A Delsarte–Yudin test of 6 mutually unbiased bases in dimension 5 as a ground state of 1/r⁴ on ℂP⁴

N = 30 pure states of a system with 5 levels act as classical particles. Unit vectors x and y have the distance r = √(1 − |⟨x,y⟩|²). The energy E sums 1/r⁴ over all 435 pairs, and E₀ is its minimum. The candidate is all 6 mutually unbiased bases that are known to exist here.

The bounds from lower degrees are rounded down.

A vector is orthogonal to the 4 others of its basis, and has squared overlap 1/5 with the 25 in other bases.

With t = |⟨x,y⟩|², a pair has f(t) = 1/(1 − t)². The zonal polynomials of ℂP⁴ are P₁ = (5t − 1)/4, P₂ = (21t² − 12t + 1)/10, P₃ = (84t³ − 84t² + 21t − 1)/20, … Decimals are calculated from unrounded values, and then rounded.
t | partners n | f | P₁ | P₂ | P₃
0 | 4 | 1 | −1/4 | 1/10 | −1/20
1/5 | 25 | 25/16 | 0 | −7/125 | 16/625
So E/N = ½ Σ n f = 689/32. The candidate's structure factors S_k = 1 + Σ n P_k are S₁ = 0, S₂ = 0, S₃ = 36/25, so it's a 2-design. Any configuration's S_k are sums of squares, and for h = Σ c_k P_k,
2E/N = 30c₀ − h(1) + Σ n (f − h) + Σ_(k≥1) c_k S_k.
A bound needs h ≤ f and c₁, c₂, … ≥ 0.

Equality needs h to touch f at each of the candidate's values of t, tangentially except at 0. That takes degree 2, which the design's strength covers. The divided differences of f at 0, 1/5, 1/5 are
order 0: 1, 25/16, 25/16
order 1: 45/16, 125/32
order 2: 175/32
Newton's products expand as
t = 1/5 + (4/5) P₁
t(t − 1/5) = 2/75 + (52/175) P₁ + (10/21) P₂
So h = 41/24 + (31/8) P₁ + (125/48) P₂. The slack f − h = (25/32)t(t − 1/5)²(9 − 7t)/(1 − t)² is nonnegative on [0, 1).

Hence E₀/N ≥ (30c₀ − h(1))/2 = (30 × 41/24 − 131/16)/2. Both slack sums vanish exactly on the candidate, so it is a ground state, and E₀/N = 21.53125 exactly. Newton's products have no negative coefficient on P₁, P₂, …, so the proof works for every f with nonnegative derivatives: the candidate is universally optimal in Cohn and Kumar's sense.

Lower degrees give 21.17 (degree 1, contacts at 0.172).